24 strictly correlated electrons in a Gaussian cloud

In continuous three-dimensional space, 24 electrons have a density ρ ∝ exp(−r²). Pairs at distance d repel with w = 1/d. V is the least mean repulsion of any plan, a joint distribution of the 24 positions with density ρ.

Bounds on V and on integrals are rounded outwards (lower ones down, upper ones up), and percentages come from the printed numbers unless stated otherwise. The tangent's constant term is rounded down.

For a closed-form bound, project each position stereographically to a unit vector X in four dimensions, with r = 0.96 on the equator. Then 1/d = cc′/|X − X′| for c² = 1.92/(0.9216 + r²). By its tangent in |X − X′|² near 1.45², 1/|X − X′| is at least 0.7064 + 0.328 X·X′. The pair sums are squares of Σc and ΣcX less self-terms, and a mean square is at least the squared mean. With ∫ρc ≥ 23.12, ∫ρc² ≤ 23.36 and |∫ρcX| ≥ 0.47, this gives V ≥ ½[0.7064(23.12² − 23.36) + 0.328(0.47² − 23.36)] ≥ 176.

Upper bounds. The mean number N(r) within r is 1, 2, … at r = 0.393, 0.505, 0.588, 0.658, 0.721, 0.779, 0.833, 0.885, 0.936, 0.987, 1.04, 1.09, 1.14, 1.19, 1.25, 1.30, 1.37, 1.43, 1.51, 1.59, 1.69, 1.83, 2.03. Cut ρ into 2400 thin shells of equal weight, deal them into 100 equally likely configurations, optimize each one's angles and rotate it at random. Placing electrons at N(r) = t, 1 + t, 2 + t, … for 0 < t < 1 gives V ≤ 194.379, the zigzag t, 2 − t, 2 + t, 4 − t, 4 + t, … gives 194.299, and annealing the deal gives 194.216 (18 s).

Lower bounds. Suppose w ≥ g = u(r) + u(r′) + Σ_{l≤L} K_l(r, r′) P_l(cos θ) at all radii and mutual angles θ, where each kernel K_l is positive semidefinite. Summed over all pairs and self-pairs, its term is a sum of squared multipole moments, which average at least those of ρ (zero for l > 0). So V ≥ 23∫ρu + ½∬ρρK₀ − ½Σ∫ρK_l(r, r). A semidefinite program finds g in 22 radial splines, and interval arithmetic checks it everywhere, lowering it slightly where needed. Gaps to the best plan are relative to its repulsion:
L | unknowns | V ≥ | gap | time | g at r = r′ = 1.1
0 | 253 | 134.573 | 31% | 5 s | 0.455
1 | 506 | 177.876 | 8.4% | 10 s | 0.642 + 0.297 cos θ
2 | 759 | 187.689 | 3.4% | 12 s | 0.702 + 0.384 cos θ + 0.137 P₂
3 | 1012 | 192.364 | 0.95% | 14 s | 0.745 + 0.467 cos θ + 0.236 P₂ + 0.094 P₃
4 | 1265 | 193.651 | 0.29% | 20 s | 0.766 + 0.508 cos θ + 0.292 P₂ + 0.140 P₃ + 0.045 P₄
6 | 1771 | 194.052 | 0.084% | 30 s | 0.781 + 0.541 cos θ + 0.338 P₂ + 0.184 P₃ + 0.082 P₄ + 0.026 P₅ + 0.003 P₆
8 | 2277 | 194.058 | 0.081% | 33 s | 0.781 + 0.541 cos θ + 0.338 P₂ + 0.184 P₃ + 0.082 P₄ + 0.026 P₅ + 0.002 P₆
Terms of g under 0.0005 in size are left out.

So 194.058 ≤ V ≤ 194.216. What follows is uncertified. In the best plan, multipole fluctuations account for 3% of the unrounded gap (l = 1), 3% (l = 2), 5% (l = 3), 5% (l = 4), 3% (l = 5) and 6% (l = 6). The rest is any other l, w − g on the plan's pairs, and discretization.

The bound's derivative approximates the Kantorovich potential v = δV/δρ; a trap −v would balance the repulsion. The last three columns are averages over the best plan, for an electron at r and for the count within r:
r | N(r) | ρ | v − v(2.4) | r² × outward force | distance to nearest neighbour | count's variance
0.23 | 0.21 | 4.1 | 14.1 | 0.18 | 0.68 | 0.2
0.33 | 0.61 | 3.9 | 13.7 | 0.53 | 0.69 | 0.2
0.6 | 3.16 | 3.0 | 12.0 | 2.72 | 0.74 | 1.0
0.76 | 5.67 | 2.4 | 10.7 | 4.93 | 0.74 | 0.3
0.9 | 8.28 | 1.9 | 9.45 | 7.16 | 0.79 | 1.8
1 | 10.26 | 1.6 | 8.57 | 8.78 | 0.78 | 0.8
1.2 | 14.15 | 1.0 | 6.86 | 11.90 | 0.86 | 0.9
1.3 | 15.92 | 0.80 | 6.05 | 13.29 | 0.92 | 1.6
1.5 | 18.91 | 0.45 | 4.57 | 15.61 | 0.99 | 1.4
1.7 | 21.05 | 0.24 | 3.28 | 17.36 | 1.1 | 0.7
2.2 | 23.48 | 0.034 | 0.771 | 20.14 | 1.4 | 0.2
2.4 | 23.78 | 0.014 | 0 | 20.67 | 1.6 | 0.2

How closely the rounded series for g follow w at r = r′ = 1.1:
θ | w | L = 1 | L = 2 | L = 4 | L = 8
15° | 3.482 | 0.929 | 1.196 | 1.663 | 1.827
30° | 1.756 | 0.899 | 1.120 | 1.435 | 1.516
45° | 1.188 | 0.852 | 1.008 | 1.155 | 1.172
60° | 0.909 | 0.791 | 0.877 | 0.909 | 0.908
75° | 0.747 | 0.719 | 0.747 | 0.739 | 0.743
90° | 0.643 | 0.642 | 0.634 | 0.637 | 0.642
105° | 0.573 | 0.565 | 0.548 | 0.573 | 0.572
120° | 0.525 | 0.494 | 0.493 | 0.524 | 0.523
150° | 0.471 | 0.385 | 0.455 | 0.464 | 0.471
180° | 0.455 | 0.345 | 0.455 | 0.455 | 0.452

Each program's dual is a relaxed pair distribution. In any plan 24 + 2⟨Σ_{i<j} P_l(cos θ)⟩ is a mean square, but these distributions need to keep it nonnegative only for l ≤ L:
l | L = 1 | L = 2 | L = 4 | L = 8 | plan
1 | 0.03 | 0.1 | 0.3 | 0.2 | 0.1
2 | −246 | 1.0 | 0.4 | 0.8 | 1.0
3 | 58 | −251 | 0.6 | 0.4 | 0.6
4 | 220 | 206 | 10 | 10 | 10
5 | −17 | 15 | −93 | 4 | 3
6 | −130 | 184 | 147 | 4 | 13